A sum of squares for a Heisenberg magnet on an open chain of eight sites

Site i has spin sᵢ and spin vector Sᵢ (ħ = 1). Enclose the lowest eigenvalue E₀ of
  (a) H = S₁·S₂ + 3S₂·S₃ + 3S₃·S₄ + 4S₄·S₅ + S₅·S₆ + 3S₆·S₇ + S₇·S₈, with all spins 1/2
  (b) H = 2S₁·S₂ + 2S₂·S₃ + 2S₃·S₄ − S₄·S₅ + 2S₅·S₆ + 2S₆·S₇ + 2S₇·S₈, with all spins 1/2
  (c) H = 3S₁·S₂ + S₂·S₃ + 3S₃·S₄ + 3S₄·S₅ + 3S₅·S₆ + S₆·S₇ + 3S₇·S₈, with all spins 1/2

Bounds are rounded outwards (lower ones down, upper ones up). Percentages come from the rounded numbers as printed.

(a) The aim is to write the energy as a constant plus squares A†A, whose means cannot be negative. Write [i j] for 4Sᵢ·Sⱼ. For spins ½, [i j]² = 3 − 2[i j] and [i j][j k] + [j k][i j] = 2[i k]. Let K = 4H = [1 2] + 3[2 3] + 3[3 4] + 4[4 5] + [5 6] + 3[6 7] + [7 8], and take
  A₁ = 11 + 2[3 4] + 3[4 5]
    A₁² = 160 + 36[3 4] + 48[4 5] + 12[3 5]
  A₂ = [5 6] − [7 8]
    A₂² = 6 − 2[5 6] − 2[5 6][7 8] − 2[7 8]
  A₃ = 10 + [1 2] + 3[2 3]
    A₃² = 130 + 18[1 2] + 42[2 3] + 6[1 3]
  A₄ = 11 + [5 6] + 3[6 7] + [7 8]
    A₄² = 154 + 20[5 6] + 48[6 7] + 20[7 8] + 6[5 7] + 2[5 6][7 8] + 6[6 8]
Let W = 3A₁² + 2A₂² + 2A₃² + 2A₄², and compare it with the energy term by term:
operator | coefficient in W | in 36K
[1 2] | 2·18 = 36 | 36
[2 3] | 2·42 = 84 | 108
[3 4] | 3·36 = 108 | 108
[4 5] | 3·48 = 144 | 144
[5 6] | 2·(−2) + 2·20 = 36 | 36
[6 7] | 2·48 = 96 | 108
[7 8] | 2·(−2) + 2·20 = 36 | 36
[3 5] | 3·12 = 36 | 0
[5 6][7 8] | 2·(−2) + 2·2 = 0 | 0
[1 3] | 2·6 = 12 | 0
[5 7] | 2·6 = 12 | 0
[6 8] | 2·6 = 12 | 0
1 | 3·160 + 2·6 + 2·130 + 2·154 = 1060 | 0
So 36K = W − 1060 + 24[2 3] + 12[6 7] − 36[3 5] − 12[1 3] − 12[5 7] − 12[6 8]. As ⟨W⟩ ≥ 0 and each bracket is −3 or 1, 4E₀ ≥ (−1060 − 72 − 36 − 36 − 12 − 12 − 12)/36 = −310/9 ≥ −34.4445.

For an upper bound, take 3a − b, where a = (1,8)(2,3)(4,5)(6,7), b = (1,8)(2,5)(3,4)(6,7) are products of singlets (↑↓ − ↓↑)/√2. Between two of them, Sᵢ·Sⱼ is −3/4 or 3/4 times the overlap if their bonds link i to j in an odd or even number of steps, and otherwise 0. So
  ⟨a|H|a⟩ = (3/4)(−3 − 4 − 3) = −15/2
  ⟨a|b⟩ = −1/2, ⟨a|H|b⟩ = (−3/8)(−3 − 3 − 4 − 3) = 39/8
  ⟨b|H|b⟩ = (3/4)(−3 − 3) = −9/2
and ⟨H⟩ = [9·(−15/2) − 6·(39/8) − 9/2]/[9 − 6·(−1/2) + 1] = −405/52 ≤ −7.7884.

Hence −8.6112 ≤ E₀ ≤ −7.7884, a gap of 11% of the trial energy's depth below the spectrum's mean (at 0). Numerically (uncertified) E₀ ≈ −8.0046, so the lower bound has 74% of the slack.

(b) H is unchanged by the site permutation (1 8)(2 7)(3 6)(4 5). Average the ground state over the group that this generates, and write ≃ between operators that then have equal means. Let K = 4H ≃ 4[1 2] + 4[2 3] + 4[3 4] − [4 5], and take
  A₁ = 9 + 3[1 2] + [2 3]
    A₁² = 111 + 36[1 2] + 16[2 3] + 6[1 3]
  A₂ = 7 + 2[5 6] + [6 7]
    A₂² = 64 + 20[5 6] + 12[6 7] + 4[5 7] ≃ 64 + 20[3 4] + 12[2 3] + 4[2 4]
Let W = A₁² + 2A₂²:
operator | in W | in 10K
[1 2] | 36 | 40
[2 3] | 16 + 2·12 = 40 | 40
[3 4] | 2·20 = 40 | 40
[4 5] | 0 | −10
[1 3] | 6 | 0
[2 4] | 2·4 = 8 | 0
1 | 111 + 2·64 = 239 | 0
So 10K ≃ W − 239 + 4[1 2] − 10[4 5] − 6[1 3] − 8[2 4]. Thus 4E₀ ≥ (−239 − 12 − 10 − 6 − 8)/10 = −55/2 = −27.5.

For an upper bound, take 2a − b − c, where a = (1,2)(3,4)(5,6)(7,8), b = (1,2)(3,4)(5,8)(6,7), c = (1,4)(2,3)(5,6)(7,8). So
  ⟨a|H|a⟩ = (3/4)(−2 − 2 − 2 − 2) = −6
  ⟨a|b⟩ = −1/2, ⟨a|H|b⟩ = (−3/8)(−2 − 2 − 2 − 2 − 2) = 15/4
  ⟨a|c⟩ = −1/2, ⟨a|H|c⟩ = (−3/8)(−2 − 2 − 2 − 2 − 2) = 15/4
  ⟨b|H|b⟩ = (3/4)(−2 − 2 − 2) = −9/2
  ⟨b|c⟩ = 1/4, ⟨b|H|c⟩ = (3/16)(−2 − 2 − 2 − 2 − 2 − 2) = −9/4
  ⟨c|H|c⟩ = (3/4)(−2 − 2 − 2) = −9/2
and ⟨H⟩ = [4·(−6) − 4·(15/4) − 4·(15/4) − 9/2 + 2·(−9/4) − 9/2]/[4 − 4·(−1/2) − 4·(−1/2) + 1 + 2·(1/4) + 1] = −45/7 ≤ −6.4285.

Hence −6.875 ≤ E₀ ≤ −6.4285, a gap of 6.9% of the trial energy's depth below the spectrum's mean (at 0). Numerically E₀ ≈ −6.5115, so the lower bound has 81% of the slack.

(c) Average as before. Let K = 4H ≃ 6[1 2] + 2[2 3] + 6[3 4] + 3[4 5], and take
  A₁ = 13 + [6 7] + 4[7 8]
    A₁² = 220 + 24[6 7] + 72[7 8] + 8[6 8] ≃ 220 + 24[2 3] + 72[1 2] + 8[1 3]
  A₂ = 7 + 2[3 4] + [4 5]
    A₂² = 64 + 20[3 4] + 12[4 5] + 4[3 5]
Let W = A₁² + 3A₂²:
operator | in W | in 12K
[1 2] | 72 | 72
[2 3] | 24 | 24
[3 4] | 3·20 = 60 | 72
[4 5] | 3·12 = 36 | 36
[1 3] | 8 | 0
[3 5] | 3·4 = 12 | 0
1 | 220 + 3·64 = 412 | 0
So 12K ≃ W − 412 + 12[3 4] − 8[1 3] − 12[3 5]. Thus 4E₀ ≥ (−412 − 36 − 8 − 12)/12 = −39.

For an upper bound, take 3a − b, where a = (1,2)(3,4)(5,6)(7,8), b = (1,2)(3,6)(4,5)(7,8). So
  ⟨a|H|a⟩ = (3/4)(−3 − 3 − 3 − 3) = −9
  ⟨a|b⟩ = −1/2, ⟨a|H|b⟩ = (−3/8)(−3 − 3 − 3 − 3 − 3) = 45/8
  ⟨b|H|b⟩ = (3/4)(−3 − 3 − 3) = −27/4
and ⟨H⟩ = [9·(−9) − 6·(45/8) − 27/4]/[9 − 6·(−1/2) + 1] = −243/26 ≤ −9.3461.

Hence −9.75 ≤ E₀ ≤ −9.3461, a gap of 4.3% of the trial energy's depth below the spectrum's mean (at 0). Numerically E₀ ≈ −9.4219, so the lower bound has 81% of the slack.